Binary alloy on the square lattice, with V₁, V₂, V₄ and V₅

The infinite square lattice consists of the integer points (x, y), with metric R² = x² + y². Each site has an occupation n = 0 or 1, and H = Σ V nᵢnⱼ, counting each pair once, with couplings labelled by symmetry class. A solute atom has n = 1, and a host atom n = 0.

class | R² | example | pairs per site
1 | 1 | (0,0) to (1,0) | 2
2 | 2 | (0,0) to (1,1) | 2
4 | 5 | (0,0) to (2,1) | 4
5 | 8 | (0,0) to (2,2) | 2

Bound the least energy per site E₀ at each concentration θ from 0 to 1/2, for (V₁, V₂, V₄, V₅) = (12, 10, −3, 11), (12, 10, 7, 2), (5, 5, 1, 1) and (10, 8, 3, 2).

With spatial averages θ = ⟨n⟩ and P = ⟨nᵢnⱼ⟩, the energy per site is E = 2V₁P₁ + 2V₂P₂ + 4V₄P₄ + 2V₅P₅. An inequality that holds in every state of a small cluster can be averaged over all the cluster's symmetry images. That makes it a linear constraint on these moments in any configuration, periodic or not. Below, a, b, c, … are the values on a cluster's sites, in order, and brackets give the classes of their pairs. Coexisting domains of two structures attain the chord between their points (θ, E). Kanamori's method proves a chord to be E₀ by writing E minus the chord as a sum of nonnegative terms.

For (12, 10, −3, 11), E = 24P₁ + 20P₂ − 12P₄ + 22P₅. A search of periodic cells suggests these structures, with moments (θ, P₁, P₂, P₄, P₅):
I: the pure host; (0, 0, 0, 0, 0); E = 0
II: solute atoms only where 2x + y ≡ 0 mod 4 (4-site cell); (1/4, 0, 0, 1/8, 0); E = −3/2
III: solute atoms only where 3x + y ≡ 0, 1 mod 6 (6-site cell); (1/3, 1/12, 0, 1/6, 0); E = 0
IV: solute atoms only where 2x + y ≡ 0, 1 mod 4 (4-site cell); (1/2, 1/8, 1/4, 3/8, 0); E = 7/2

On the triangle a (0,0), b (2,1), c (1,2) [bc in class 2; ab, ac in 4], the integer N = b+c−a has ⟨N⟩ = θ and ⟨N²⟩ = 3θ + 2P₂ − 4P₄, so N(N−1) ≥ 0 gives L₁ = θ + P₂ − 2P₄ ≥ 0.
Chord I–II is exact, as E + 6θ = 6L₁ + 24P₁ + 14P₂ + 22P₅ ≥ 0.
On the square a (0,0), b (1,0), c (0,1), d (1,1) [ab, ac, bd, cd in 1; ad, bc in 2], N = a+b+c+d has ⟨N⟩ = 4θ and ⟨N²⟩ = 4θ + 8P₁ + 4P₂, so (N−1)(N−2) ≥ 0 gives L₂ = 1 − 4θ + 4P₁ + 2P₂ ≥ 0.
Chord II–III is exact, as E − (18θ − 6) = 6L₁ + 6L₂ + 2P₂ + 22P₅ ≥ 0.
On (0,0), (1,1), (2,2) [ab, bc in 2; ac in 5], (a+b+c−1)(a+b+c−2) ≥ 0 gives L₃ = 1 − 3θ + 2P₂ + P₅ ≥ 0.
Chord III–IV is exact, as E − (21θ − 7) = 6L₁ + 6L₂ + L₃ + 21P₅ ≥ 0.

The formation energies E − 54θ are −15 (II), −18 (III) and −47/2 (IV). A linear program at fixed θ also bounds E₀, starting from the range that the one-site moment leaves each term alone (Fréchet's inequalities). The table gives its bound at the θ of II, III and IV as larger clusters are admitted, and the worst gap there, relative to the 10 by which IV beats a random arrangement with the same θ, which has E = 27/2.

θ | 1/4 | 1/3 | 1/2 | gap
each term alone (Fréchet) | −3 | −4 | −6 | 95%
plus L on ≤ 3 sites | −3/2 | −2 | 1/2 | 30%
plus L on ≤ 4 sites | −3/2 | 0 | 7/2 | 0

For (12, 10, 7, 2), E = 24P₁ + 20P₂ + 28P₄ + 4P₅. The candidates are:
I: θ = 0, E = 0
V: solute atoms only where 3x + y ≡ 0 mod 6 (6-site cell); (1/6, 0, 0, 0, 0); E = 0
VI: solute atoms only at (0,0), with periods (2,0), (0,2) (4-site 2×2 cell); (1/4, 0, 0, 0, 1/4); E = 1
VII: solute atoms only where y ≡ 0 mod 3 (3-site cell); (1/3, 1/6, 0, 0, 0); E = 4
VIII: solute atoms only where x + y ≡ 0 mod 2 (2-site √2×√2 cell); (1/2, 0, 1/2, 0, 1/2); E = 12

Chord I–V is exact, as E = 24P₁ + 20P₂ + 28P₄ + 4P₅ ≥ 0.
On a (0,0), b (1,0), c (2,0), d (0,1), e (1,1), f (2,1), g (0,2), k (1,2), add these lines, whose means follow the arrows:
  a − (b + c + d + e + f + g + k) → −6θ
  bc + be + cf + de + dg + ef + ek + gk → 8P₁
  bd + bf + ce + dk + eg + fk → 6P₂
  bg + cd + ck + fg → 4P₄
  2cg → 2P₅
  bk + df − (ac + ag) → 0, in a further class 3, with R² = 4
Over 2⁸ states the least sum is −1, so L₄ = 1 − 6θ + 8P₁ + 6P₂ + 4P₄ + 2P₅ ≥ 0.
Chord V–VI is exact, as E − (12θ − 2) = 2L₄ + 8P₁ + 8P₂ + 20P₄ ≥ 0.
On a (−1,−1), b (0,0), c (1,0), d (0,1) [bc, bd in 1; ab, cd in 2; ac, ad in 4], N = a+b+c+d has ⟨N⟩ = 4θ and ⟨N²⟩ = 4θ + 4P₁ + 4P₂ + 4P₄, so (N−1)(N−2) ≥ 0 gives L₅ = 1 − 4θ + 2P₁ + 2P₂ + 2P₄ ≥ 0.
On a (1,0), b (2,0), c (0,1), d (1,1), e (0,2) [ab, ad, cd, ce in 1; ac, bd, de in 2; ae, bc in 4; be in 5], N = a+b+c+d+e has ⟨N⟩ = 5θ and ⟨N²⟩ = 5θ + 8P₁ + 6P₂ + 4P₄ + 2P₅, so (N−1)(N−2) ≥ 0 gives L₆ = 1 − 5θ + 4P₁ + 3P₂ + 2P₄ + P₅ ≥ 0.
Chord VI–VII is exact, as E − (36θ − 8) = 4L₅ + 4L₆ + 12P₄ ≥ 0.
On a (0,0), b (1,0), c (0,1), d (2,2) [ab, ac in 1; bc in 2; bd, cd in 4; ad in 5], N = a+b+c+d has ⟨N⟩ = 4θ and ⟨N²⟩ = 4θ + 4P₁ + 2P₂ + 4P₄ + 2P₅, so (N−1)(N−2) ≥ 0 gives L₇ = 1 − 4θ + 2P₁ + P₂ + 2P₄ + P₅ ≥ 0.
Chord VII–VIII is exact, as E − (48θ − 12) = 8L₅ + 4L₇ + 4P₄ ≥ 0.
The formation energies E − 76θ are −38/3 (V), −18 (VI), −64/3 (VII) and −26 (VIII). At θ = 1/2 the linear program's bound, with Fréchet's inequalities always kept, drops from 12 to 8 without L₅ and 10 without L₇. No other single L matters there.

For (5, 5, 1, 1), E = 10P₁ + 10P₂ + 4P₄ + 2P₅. The candidates are:
I: θ = 0, E = 0
V: θ = 1/6, E = 0
VI: θ = 1/4, E = 1/2
III: θ = 1/3, E = 3/2
IX: solute atoms only where 5x + y ≡ 0, 1, 3, 8 mod 10 (10-site cell); (2/5, 3/20, 0, 3/20, 1/5); E = 5/2
X: solute atoms only where y ≡ 0 mod 2 (2-site cell); (1/2, 1/4, 0, 1/4, 1/2); E = 9/2

Chord I–V is exact, as E = 10P₁ + 10P₂ + 4P₄ + 2P₅ ≥ 0.
Chord V–VI is exact, as E − (6θ − 1) = L₄ + 2P₁ + 4P₂ ≥ 0.
Chord VI–III is exact, as E − (12θ − 5/2) = (1/2)L₂ + 2L₆ + 3P₂ ≥ 0.
On the sites of L₄, add:
  a − 2(b + c + d + e + f + g + k) → −13θ
  bc + be + cf + de + dg + ef + ek + gk → 8P₁
  bd + bf + ce + dk + eg + fk → 6P₂
  bg + cd + ck + fg → 4P₄
  2cg → 2P₅
  bk + df − (ac + ag) → 0, in class 3
Over 2⁸ states the least sum is −3, so L₈ = 3 − 13θ + 8P₁ + 6P₂ + 4P₄ + 2P₅ ≥ 0.
Chord III–IX is exact, as E − (15θ − 7/2) = (1/2)L₂ + L₈ + 3P₂ ≥ 0.
On the sites of L₆, N = a+b+c+2d+e has ⟨N⟩ = 6θ and ⟨N²⟩ = 8θ + 12P₁ + 10P₂ + 4P₄ + 2P₅, so (N−2)(N−3) ≥ 0 gives L₉ = 3 − 11θ + 6P₁ + 5P₂ + 2P₄ + P₅ ≥ 0.
Chord IX–X is exact, as E − (20θ − 11/2) = (1/2)L₂ + L₃ + L₅ + L₉ ≥ 0.
The formation energies E − 26θ are −13/3 (V), −6 (VI), −43/6 (III), −79/10 (IX) and −17/2 (X). At θ = 1/2 the linear program's bound drops from 9/2 to 17/4 without L₃, 13/3 without L₅ and 35/8 without L₉. No other single L matters there.

For (10, 8, 3, 2), E = 20P₁ + 16P₂ + 12P₄ + 4P₅. The candidates are:
I: θ = 0, E = 0
V: θ = 1/6, E = 0
VI: θ = 1/4, E = 1
VII: θ = 1/3, E = 10/3
IX: θ = 2/5, E = 28/5
VIII: θ = 1/2, E = 10

Chord I–V is exact, as E = 20P₁ + 16P₂ + 12P₄ + 4P₅ ≥ 0.
Chord V–VI is exact, as E − (12θ − 2) = 2L₄ + 4P₁ + 4P₂ + 4P₄ ≥ 0.
Chord VI–VII is exact, as E − (28θ − 6) = 2L₅ + 4L₆ ≥ 0.
Chord VII–IX is exact, as E − (34θ − 8) = 2L₅ + 2L₈ ≥ 0.
On the sites of L₁, (a+b+c−1)(a+b+c−2) ≥ 0 gives L₁₀ = 1 − 3θ + P₂ + 2P₄ ≥ 0.
On a (−1,−1), b (2,−1), c (0,0), d (1,0), e (0,1), f (1,1), g (−1,2), k (2,2), add:
  −6(a + b + g + k) − 16(c + d + e + f) → −88θ
  8(cd + ce + df + ef) → 32P₁
  8(cf + de) + 5(ac + bd + eg + fk) → 36P₂
  5(ad + ae + bc + bf + cg + dk + ek + fg) → 40P₄
  af + be + ck + dg → 4P₅
Over 2⁸ states the least sum is −24, so L₁₁ = 6 − 22θ + 8P₁ + 9P₂ + 10P₄ + P₅ ≥ 0.
On a (−1,−1), b (0,−1), c (−1,0), d (0,0), e (1,0), f (0,1), g (1,1), k (2,1), l (1,2), m (2,2), add:
  −3(a + b + c + k + l + m) − 4(e + f) − 7(d + g) → −40θ
  2(bd + cd + de + df + eg + fg + gk + gl) + ab + ac + km + lm → 20P₁
  3dg + 2(ad + gm) + bc + be + cf + ef + ek + fl + kl → 14P₂
  ae + af + bg + cg + dk + dl + em + fm → 8P₄
  ag + bk + cl + dm → 4P₅
Over 2¹⁰ states the least sum is −11, so L₁₂ = 11 − 40θ + 20P₁ + 14P₂ + 8P₄ + 4P₅ ≥ 0.
On a (0,−1), b (1,−1), c (−1,0), d (0,0), e (1,0), f (2,0), g (−1,1), k (0,1), l (1,1), m (2,1), o (0,2), p (1,2), add:
  −5(a + b + c + d + e + f + g + k + l + m + o + p) → −60θ
  2(ab + ad + be + cd + cg + ef + fm + gk + ko + lm + lp + op) + de + dk + el + kl → 28P₁
  2(ae + bd + ck + dg + em + fl + kp + lo) + ac + bf + go + mp → 20P₂
  af + ag + al + bc + bk + bm + cl + co + dm + dp + eg + eo + fk + fp + gp + mo → 16P₄
  2(am + bg + cp + fo) → 8P₅
Over 2¹² states the least sum is −16, so L₁₃ = 4 − 15θ + 7P₁ + 5P₂ + 4P₄ + 2P₅ ≥ 0.
On a (0,−1), b (2,−1), c (−1,0), d (0,0), e (1,0), f (2,0), g (3,0), k (0,1), l (1,1), m (2,1), o (−1,2), p (0,2), r (1,2), s (2,2), t (3,2), u (0,3), v (2,3), add:
  −2(a + b + c + g + o + t + u + v) − 4(d + f + p + s) − 6(e + k + m + r) − 10l → −66θ
  2(el + kl + lm + lr) + ad + bf + cd + de + dk + ef + fg + fm + kp + ms + op + pr + pu + rs + st + sv → 24P₁
  2(dl + ek + em + fl + kr + lp + ls + mr) + ac + ae + be + bg + ck + gm + ko + mt + ou + ru + rv + tv → 28P₂
  al + bl + cl + dm + dr + ep + es + fk + fr + gl + ks + lo + lt + lu + lv + mp → 16P₄
  2(ds + fp) + am + bk + cr + eo + et + gr + kv + mu → 12P₅
Over 2¹⁷ states the least sum is −18, so L₁₄ = 9 − 33θ + 12P₁ + 14P₂ + 8P₄ + 6P₅ ≥ 0.
Chord IX–VIII is not proved: E − (44θ − 737/61) = (14/61)L₁₀ + (28/61)L₁₁ + (43/61)L₁₂ + (16/61)L₁₃ + (2/61)L₁₄ ≥ 0 falls 5/61 short, at moments (28/61, 25/122, 11/122, 35/244, 13/61) for which no structure was found.
The formation energies E − 52θ are −26/3 (V), −12 (VI), −14 (VII), −76/5 (IX) and −16 (VIII). At θ = 1/2 the linear program's bound drops from 10 to 644/65 without L₁₀ and 193/20 without L₁₂. No other single L matters there.

The searches whose results were kept took 3 s.